The ground-state spin of Mn₆ as a ring of 5 with one edge capped

Sites 1, 2, 4 are Mn²⁺ (s = 5/2); sites 3, 5 are Mn³⁺ (s = 2); site 6 is Mn⁴⁺ (s = 3/2). H = Σ J Sᵢ·Sⱼ over 7 bonds (model values, cm⁻¹):
J = 8 on 1–6, 2–6
J = 6 on 3–4, 4–5
J = 2 on 1–2
J = −2 on 1–5, 2–3
Without diagonalizing, which total spin from 0 to 13 has the least energy E(S)? M is the total Sᶻ.

Bounds are rounded outwards (lower ones down, upper ones up). Differences and the percentage come from the printed bounds.

Lieb–Mattis fails on the loop 1–2–6–1, with its 3 antiferromagnetic bonds. A best collinear state turns 4, 6 down and frustrates 1–2, for an energy −152.5 + 2×12.5 = −127.5 and |M| = 5.

S(A) sums the spins on the sites A, and a ⊗ b → c gives the sizes of two spins and of their sum. In a coupled state Sᵢ acts as gᵢS(A) (projection theorem), with g = 1 at first. Joining A to B adds the energy K times the product S(A)·S(B), where K = Σ J gᵢgⱼ over the bonds between them:
  Align S(1,2) to 5: g = 1/2, inner bonds 2×6.25 = 12.5.
  Align S(3,5) to 4: g = 1/2.
  S(3,5) with S₄, 4 ⊗ 5/2 → 3/2: product (3.75 − 20 − 8.75)/2 = −12.5, K = 2×6×(1/2) = 6, energy −75; g scales by (20 − 12.5)/3.75 = 2 and −1.
  S(1,2) with S₆, 5 ⊗ 3/2 → 7/2: product (15.75 − 30 − 3.75)/2 = −9, K = 2×8×(1/2) = 8, energy −72; g scales by (30 − 9)/15.75 = 4/3 and −1/3.
  S(1,2,6) with S(3,4,5), 7/2 ⊗ 3/2 → 5: product (30 − 15.75 − 3.75)/2 = 5.25, K = −2×2×(2/3) = −8/3, energy −14.
So min E ≤ 12.5 − 75 − 72 − 14 = −148.5, with S = 5. A matrix-product state certifies E(5) ≤ −150.71. Any sector with a lower bound above that is out.

Split H − 15M into solvable pieces, whose minima add up to a lower bound. M′ is a piece's own M:
  −2 S₁·S₅ is least at 5/2 ⊗ 2 → 9/2: 2×(−5) = −10; likewise S₂·S₃
  6 S₄·S(3,5) − 15M′ is least at 5/2 ⊗ 4 → 3/2: 6×(−12.5) − 15×(3/2) = −97.5
  6 S₆·S(1,2) − 8M′ is least at 3/2 ⊗ 5 → 7/2: 6×(−9) − 8×(7/2) = −82
  S(1,2,6)² − 7M′ is least at spin 5/2: 8.75 − 7×(5/2) = −8.75
Bonds in several pieces get their full J: 6 + 2 = 8 on 1–6 (and bonds equivalent by symmetry). The pieces' fields total 8 + 7 = 15 on 1, 2, 6; 15 on 3, 4, 5. Subtract the squares' s(s+1) terms, 21.25. The sum is −2×10 − 97.5 − 82 − 8.75 − 21.25 = −229.5, so at M = S, E(S) ≥ −229.5 + 15S. That reaches −150.71 at S ≈ 5.25, and excludes S ≥ 6.

A moment bound minimizes ⟨H⟩ requiring only ⟨O†O⟩ ≥ 0 for spin polynomials O of a given degree (at degree 3, scalars and vectors on connected sites), and that S² acts as S(S+1) in the moments used. Optimality adds two facts about a sector's lowest state: ⟨[H, Sᵢ·Sⱼ×Sₖ]⟩ = 0, and ⟨[O, [H, O]]⟩ ≥ 0 for O = Σ c Sᵢ·Sⱼ. Certified bounds on E(S) (costs are for S = 5), with a dash where one wasn't run:
S | multiplets | degree 1 (9 moments, <0.1 s) ≥ | degree 2 (75, <0.1 s) ≥ | + optimality (75, 0.1 s) ≥ | + degree 3 (247, 0.2 s) ≥ | trial ≤
0 | 70 | −133.51 | – | – | – | –
1 | 198 | −144.28 | – | – | – | –
2 | 293 | −156.73 | −132.90 | – | – | –
3 | 343 | −168.32 | −140.46 | – | – | –
4 | 346 | −178.41 | −146.57 | −146.48 | −146.11 | −146.07
5 | 310 | −186.89 | −150.82 | −150.81 | −150.73 | −150.71
6 | 250 | −181.02 | −135.12 | −135.09 | −134.88 | −134.86
The spins not listed are already excluded.

Degree 1 removes S = 0 and 1; degree 2 removes S = 2, 3 and 4. E(5) is enclosed to 0.02 cm⁻¹ (0.013% of 150.71). So the ground state has S = 5, as the collinear state suggests. The lowest level of another spin lies between −146.11 + 150.71 = 4.6 and −146.07 + 150.73 = 4.66 cm⁻¹ higher.

Uncertified mean ⟨Sᶻᵢ⟩ at M = S = 5 in the last relaxation (trial state in brackets): 2.34 (2.34) on {1,2}, 1.70 (1.70) on {3,5}, −1.88 (−1.88) on {4}, −1.20 (−1.20) on {6}.